Flux 0 or π in the spinless t–V model on the chain of edge-sharing hexagons

Spinless fermions move on an infinite one-dimensional lattice with sites A, B, C and D in each cell. Each cell's bonds, with the far end's cell offset in brackets, are of two types:
  α (legs): A–B, C–D, B–A(1), D–C(1)
  β (rungs): A–C
Coordination numbers are 3 for A and C, and 2 for B and D.

  H = Σ_bonds [−t T_ij + V n_i n_j],

with T_ij = c†_i c_j + h.c. and n_i = c†_i c_i. Here t = 1 and V = −0.5. In a second model t has the opposite sign on B–A(1), in every cell. Which has the lower ground-state energy per site e, at n = 1/8, 1/4, 1/2, 5/8 and 3/4 fermions per site?

Bounds are rounded outwards (lower ones down, upper ones up). Gaps come from the printed numbers.

Only the product of signs around a ring matters. The mean diagonal element of the k-th power of the matrix −t_ij sums closed walks of k steps. For k = 2 to 8 it is 2.5, 0, 10.5, 0, 53.5, 0 and 298.5 in the first model, and 2.5, 0, 10.5, 0, 47.5, 0 and 218.5 in the second, so rings of six sites tell them apart.

Lower bounds come from Anderson's argument. In a symmetry-averaged state equivalent terms have equal means, so one cell of H − μ Σ n_i has the same mean as any cluster operator h with the same total coefficient for each type of term. That mean is at least the lowest level of h over all particle numbers. The equivalent sites are A ~ C and B ~ D. In the second model the symmetries may change signs of c, so within a type a hopping on a reversed bond counts with a minus sign. The coefficients are optimized on the sites A0 B0 A1 B1 C1 A2, and then on B0 D0 A1 B1 C1 D1 A2 B2 C2 D2 A3 B3 C3, in 4 s a point. Sites are named by position, so B1 is site B of cell 1. Upper bounds are from matrix-product states of bond dimension up to 56. The gap between the two is given relative to the energy that the upper bound gains over uncorrelated sites, filled at random.

For the first model at n = 1/2, with sites numbered from 1 as listed, the coefficients on six sites, at μ = −0.54, round to
  h = −0.21(T_12 + T_46)/2 − 3.79(T_23 + T_34)/2 − T_35 − 0.53(n_1 n_2 + n_4 n_6)/2 − 1.47(n_2 n_3 + n_3 n_4)/2 − 0.5 n_3 n_5 + 0.24(n_1 + n_6)/2 + 0.57 n_3 + 0.27 n_5 + 1.08(n_2 + n_4)/2.
With 0, 1, 2, … fermions the lowest levels are about 0.00, −2.326, −2.332, −2.333, −2.332, −2.329, −0.34. The proved minimum gives e ≥ [−2.3329 − 0.54 × 2]/4 ≥ −0.8533. A separate certificate, not shown, has less rounded coefficients, and its own minimum over all particle numbers gives −0.8532.

The table's other lower bounds, including all those on 13 sites, come from separate certificates that are not shown. Unless stated otherwise, what follows uses the better lower bound in each row.
n | model | lower bound, 6 sites | lower bound, 13 sites | upper bound | uncorrelated sites | gap
1/8 | first | −0.3203 | −0.3035 | −0.2977 | −0.0098 | 2.0%
1/8 | second | −0.3203 | −0.2828 | −0.2783 | −0.0098 | 1.7%
1/4 | first | −0.5744 | −0.5272 | −0.5158 | −0.0391 | 2.4%
1/4 | second | −0.5744 | −0.5501 | −0.5457 | −0.0391 | 0.87%
1/2 | first | −0.8532 | −0.8236 | −0.8133 | −0.1563 | 1.6%
1/2 | second | −0.8532 | −0.8168 | −0.7996 | −0.1563 | 2.7%
5/8 | first | −0.8960 | −0.8616 | −0.8448 | −0.2441 | 2.8%
5/8 | second | −0.8960 | −0.8614 | −0.8457 | −0.2441 | 2.6%
3/4 | first | −0.8797 | −0.8341 | −0.8209 | −0.3516 | 2.8%
3/4 | second | −0.8798 | −0.8521 | −0.8469 | −0.3516 | 1.0%

The second energy minus the first lies, at
  n = 1/8: between −0.2828 + 0.2977 = 0.0149 and −0.2783 + 0.3035 = 0.0252, so the first model is lower.
  n = 1/4: between −0.5501 + 0.5158 = −0.0343 and −0.5457 + 0.5272 = −0.0185, so the second model is lower.
  n = 1/2: between −0.8168 + 0.8133 = −0.0035 and −0.7996 + 0.8236 = 0.024, so these bounds do not decide. The trial energies differ by 0.0137.
  n = 5/8: between −0.8614 + 0.8448 = −0.0166 and −0.8457 + 0.8616 = 0.0159, so these bounds do not decide. The trial energies differ by −0.0009.
  n = 3/4: between −0.8521 + 0.8209 = −0.0312 and −0.8469 + 0.8341 = −0.0128, so the second model is lower.
The 6-site bound has no ring in it, and differs between the models by at most 0.0001. By continuity the two energies cross between n = 1/8 and 1/4.